Bounds on the magnetization of the extended Hubbard model on a chain with triangles, pentagons and five sites per cell at n = 1

Spin-½ electrons move on an infinite one-dimensional lattice with sites A, B, C, D and E in each cell. Each cell's bonds, with the far end's cell offset in brackets, are of four types:
  α: A–C, A–D
  β: B–E, B–E(1)
  γ: C–D
  δ: D–E, C–E(1)
Coordination numbers are 2 for A and B, 3 for C and D, and 4 for E.

  H = Σ_bonds [−t T_ij + V q_i q_j] + Σ_sites (U/2) q_i²,

with T_ij = Σ_σ (c†_iσ c_jσ + h.c.) and q_i = n_i − 1. Here t = 1, V = 1 and U = 16. There is n = 1 electron per site. Let m be twice the total Sᶻ per site, and e(m) the lowest energy per site at that m. How large can m be in a ground state, with and without a field term −b m?

Bounds are rounded outwards (lower ones down, upper ones up), and the lines' intercepts down; a tiny safety margin can shift even round values. Percentages come from the printed numbers, and the percentage of saturation is rounded up.

Lower bounds come from Anderson's argument. In a symmetry-averaged state equivalent terms have equal means, so one cell of H − μ Σ q_i − 2bSᶻ has the same mean as any cluster operator h with the same total coefficient for each type of term. That mean is at least the lowest level of h over all particle numbers, or the sum of these if several clusters share h. The equivalent sites are C ~ D. The coefficients are optimized on the sites A0 C0 D0 E0 (I) and B0 E0 B1 E1 (II), and then on A0 B0 C0 D0 E0 B1 E1, there with T_ij and S_i·S_j allowed on further pairs (S_i the spin at i), in 6 s a point. Sites are named by position, so B1 is site B of cell 1. Upper bounds are from matrix-product states of bond dimension up to 56. The gap between the two is given relative to the energy 0.2028 that the lowest trial state gains over uncorrelated sites, filled at random so as to minimize just the on-site terms. These have energy 0.

At m = 1/5, with sites numbered from 1 as listed, the coefficients on four sites, at μ = −0.09 and b = 0.09, round to
  h on I = −0.5 T_12 − 1.5 T_13 − T_23 − 2 T_34 + 8 q_1² − 0.02 q_2² + 16.02 q_3² + 3.86 q_4² − 0.1 q_1 q_2 + 2.1 q_1 q_3 + q_2 q_3 + 2 q_3 q_4 + 0.09 q_1 − 0.01 q_2 + 0.19 q_3 + 0.11 q_4 − 0.18 Sᶻ_1 − 0.08 Sᶻ_2 − 0.28 Sᶻ_3 − 0.01 Sᶻ_4.
  h on II = −0.52 T_12 − 0.99 T_14 − 0.49 T_34 + 7.67 q_1² + 0.33 q_3² − 0.02 q_2² + 4.16 q_4² + 1.76 q_1 q_2 + 1.14 q_1 q_4 − 0.9 q_3 q_4 + 0.07 q_1 + 0.02 q_3 + 0.01 q_2 − 0.03 q_4 − 0.1 Sᶻ_1 − 0.08 Sᶻ_3 − 0.08 Sᶻ_2 − 0.09 Sᶻ_4.
With 0, 1, 2, … electrons the lowest levels are about 32.48, 10.91, 2.85, −1.213, −1.220, −1.218, 3.12, 11.31, 33.24 on I; 14.07, 3.33, −0.19, −0.540, −0.548, −0.521, −0.14, 3.34, 14.21 on II. The proved minima give e ≥ [−1.2198 − 0.5484 + 0.09]/5 ≥ −0.3357. A separate certificate, not shown, has less rounded coefficients, and its own minima over all particle numbers give −0.3342.

At m = 13/15, the coefficients on four sites, at μ = −0.02 and b = 0.57, round to
  h on I = −0.97 T_12 − 1.03 T_13 − T_23 − 2 T_34 + 8 q_1² − 0.04 q_2² + 16.04 q_3² + 3.41 q_4² − 6.12 q_1 q_2 + 8.12 q_1 q_3 + q_2 q_3 + 2 q_3 q_4 + 0.02 q_1 + 0.02 q_2 + 0.02 q_3 − 0.09 q_4 − 1.14 Sᶻ_1 − 0.43 Sᶻ_2 − 1.85 Sᶻ_3 − 0.65 Sᶻ_4.
  h on II = −0.65 T_12 − 1.02 T_14 − 0.33 T_34 + 8.01 q_1² − 0.01 q_3² + 0.13 q_2² + 4.46 q_4² + 0.65 q_1 q_2 + 0.78 q_1 q_4 + 0.57 q_3 q_4 − 0.02 q_1 + 0.04 q_3 + 0.04 q_2 + 0.07 q_4 − 0.95 Sᶻ_1 − 0.19 Sᶻ_3 − 0.16 Sᶻ_2 − 0.33 Sᶻ_4.
The levels are about 32.44, 4.10, 0.21, −2.039, −2.035, −2.029, 0.31, 4.01, 32.38 on I; 14.46, 4.24, −0.68, −0.795, −0.815, −0.71, −0.52, 4.53, 14.72 on II. The proved minima give e ≥ [−2.0395 − 0.8151 + 0.57 × 13/3]/5 ≥ −0.0770. A separate certificate with less rounded coefficients gives −0.0755.

The table's other lower bounds, including all those on 7 sites, come from separate certificates that are not shown. Unless stated otherwise, what follows uses the better lower bound in each row. Full polarization is m = 1. Each certificate holds at every m, as a line of slope b below e(m).
m | lower bound, 4 sites | lower bound, 7 sites | upper bound | gap | the better bound's line
0 | −0.3391 | −0.2470 | −0.2022 | 22% | −0.247
1/5 | −0.3342 | −0.2419 | −0.2028 | 19% | −0.2597 + 0.089m
2/5 | −0.2989 | −0.2232 | −0.1771 | 23% | −0.2624 + 0.098m
3/5 | −0.2202 | −0.1668 | −0.1407 | 13% | −0.4044 + 0.396m
4/5 | −0.1132 | −0.0861 | −0.0735 | 6.2% | −0.4301 + 0.43m
13/15 | −0.0755 | −0.0574 | −0.0495 | 3.9% | −0.4301 + 0.43m
The fully polarized state is a single product state, with e(1) = 0 exactly.

Without a field, no line may lie above a trial energy at the ground state's m. Here the state with m = 1/5 reaches −0.2028, so m ≤ (−0.2028 + 0.4044)/0.396 ≤ 0.51. That is 51% of saturation at most. By convexity and spin reversal e(0) is the minimum, so full polarization costs at least 0.0000 + 0.2028 = 0.2028 and at most 0.0000 + 0.2470 = 0.247 per site. To beat the state with m = 13/15, saturation needs b ≥ (0.0000 + 0.0495)/(2/15) ≥ 0.371.

In a field, m minimizes e − bm. A line a + sm and a trial value Φ of e − bm then require a + (s − b)m ≤ Φ.
  At b = 0.08 the state with m = 1/5 reaches −0.2188, so m ≤ (−0.2188 + 0.4044)/(0.396 − 0.08) ≤ 0.59.
  At b = 0.18 the state with m = 2/5 reaches −0.2491, so m ≥ (−0.2491 + 0.2470)/(0 − 0.18) ≥ 0.01 and m ≤ (−0.2491 + 0.4044)/(0.396 − 0.18) ≤ 0.72.
  At b = 0.26 the state with m = 3/5 reaches −0.2967, so m ≥ (−0.2967 + 0.2597)/(0.089 − 0.26) ≥ 0.21 and m ≤ (−0.2967 + 0.4301)/(0.43 − 0.26) ≤ 0.79.
  At b = 0.34 the state with m = 4/5 reaches −0.3455, so m ≥ (−0.3455 + 0.2624)/(0.098 − 0.34) ≥ 0.34 and m ≤ (−0.3455 + 0.4301)/(0.43 − 0.34) ≤ 0.94.

Convexity also brackets the field that holds a given m between chords (lower limits under 0.01 are left out):
  m = 1/5: b ≤ (−0.1407 + 0.2419)/0.4 ≤ 0.26
  m = 2/5: b ≤ (0.0000 + 0.2232)/0.6 ≤ 0.38
  m = 3/5: b ≥ (−0.1668 + 0.2028)/0.4 ≥ 0.09 and b ≤ (0.0000 + 0.1668)/0.4 ≤ 0.42
  m = 4/5: b ≥ (−0.0861 + 0.1407)/0.2 ≥ 0.27 and b ≤ (0.0000 + 0.0861)/0.2 ≤ 0.44
  m = 13/15: b ≥ (−0.0574 + 0.1407)/(4/15) ≥ 0.31 and b ≤ (0.0000 + 0.0574)/(2/15) ≤ 0.44